A lower bound worked in full for BrCCl, (4e, 3o)

The model geometry is Cs, with these bond lengths in Å: C–Cl 1.71; C–Br 1.89. Angle: Br–C–Cl 110°. H is the Coulomb Hamiltonian of 4 electrons in the 3 natural orbitals of a ¹A′ CASSCF/cc-pVDZ solution, with 27 inner orbitals (22 a′, 5 a″) kept full.

Orbitals (Cs labels; main atomic weights):
1 (a″): Br 4pπ
2 (a″): Cl 3pπ
3 (a″): π*(C–Cl, C–Br); C 2p 58%, Cl 3p 8%, non-valence 29%

With E_pq = Σ_σ a†_pσ a_qσ, and leaving out the constant energy of the nuclei and inner orbitals, H = Σ h_pq E_pq + ½ Σ (pq|rs)(E_pq E_rs − δ_qr E_ps). The integrals below, rounded to whole millihartrees (mEh), define this finite model, whose lower bounds say nothing about the continuum. Those not related to them by permutation symmetry are zero.
h₁₁ = −1278, h₂₂ = −1395, h₃₃ = −942, h₁₂ = −23, h₁₃ = 20, h₂₃ = −34
(11|11) = 439, (22|22) = 489, (33|33) = 409, (11|22) = 191, (11|33) = 242, (22|33) = 393
(12|12) = 4, (13|13) = 27, (23|23) = 83
(11|12) = 8, (11|13) = 45, (11|23) = −26, (12|13) = −2, (12|22) = −15, (12|23) = −16, (12|33) = 3, (13|22) = −41, (13|23) = 2, (13|33) = −44, (22|23) = 78, (23|33) = 14

Enclose its lowest singlet energy E by a trial state and a certificate short enough to check.

Energy bounds are rounded outwards (lower ones down, upper ones up), and floors on eigenvalues are rounded down. Gaps come from the printed energies.

The determinant Φ with occupations |220⟩ has E₀ = 2h₁₁ + 2h₂₂ + (11|11) + (22|22) + 4(11|22) − 2(12|12) = −3662. These orthogonal functions have its spin:
E₃₂²Φ/2, with coupling to Φ (23|23) = 83, lies −2h₂₂ + 2h₃₃ − (22|22) + (33|33) − 4(11|22) + 4(11|33) + 2(12|12) − 2(13|13) = 984 above it
E₃₁²Φ/2, with coupling to Φ (13|13) = 27, lies −2h₁₁ + 2h₃₃ − (11|11) + (33|33) − 4(11|22) + 4(22|33) + 2(12|12) − 2(23|23) = 1292 above it
On Φ and these, H − E₀ has the lower triangle [0; 83, 984; 27, 4, 1292]. The coefficients 1, −0.08, −0.02 give E ≤ −3662 − 7.5328/1.0068 ≤ −3669.48. Full CI, which is numerically exact, gives E ≤ −3669.496, so the correlation energy E₀ − E is 7.496 mEh.

On 4 electrons, H is a sum over pairs of K = (h + h′)/3 + v, where h and h′ act on the pair's two electrons and v is their repulsion. A singlet has on average 3 singlet and 3 triplet pairs. Each costs at least K's lowest eigenvalue for its spin (the D condition). The normalized pair 11 has 2×(−1278)/3 + 439 = −413.0, and 12 has (−1278 − 1395)/3 + 191 ± 4. Here are K's blocks, as rounded lower triangles, each with a floor on its eigenvalues that was proved by exact elimination.
Singlet 11, 12, 13, 22, 23, 33: [−413.0; 0.5, −696.0; 73.1, −39.3, −471.0; 4.0, −32.1, −22.6, −441.0; −2.8, −50.3, −2.7, 94.3, −303.0; 27.0, 2.8, −52.8, 83.0, 3.8, −219.0] ≥ −711.8
Triplet 12, 13, 23: [−704.0; −35.3, −525.0; 18.3, −6.7, −469.0] ≥ −711.9
So E ≥ −3×711.8 − 3×711.9 = −4271.1, a gap of 8026% of the correlation energy.

Holes give the Q condition. The full shell has the Fock elements F₁₁ = −1278 + 439 + 2×191 − 4 + 2×242 − 27 = −4, F₂₂ = −1395 + 489 + 2×191 − 4 + 2×393 − 83 = 175, F₃₃ = −942 + 409 + 2×242 − 27 + 2×393 − 83 = 627, F₁₂ = −26, F₁₃ = −45 and F₂₃ = 8, and the energy tr(h + F) = −2817. Its 2 holes have −F for h and the same repulsion, and form one singlet pair.
Singlet 11, 12, 13, 22, 23, 33: [447.00; 48.08, 24.00; 127.28, −36.00, −354.00; 4.00, 15.56, −22.63, 139.00; −2.83, −12.00, 31.00, 98.99, −326.00; 27.00, 2.83, 1.41, 83.00, 8.49, −845.00] ≥ −852.50
So E ≥ −2817 − 852.50 = −3669.50, which is exact but for rounding, since any state of one pair is allowed.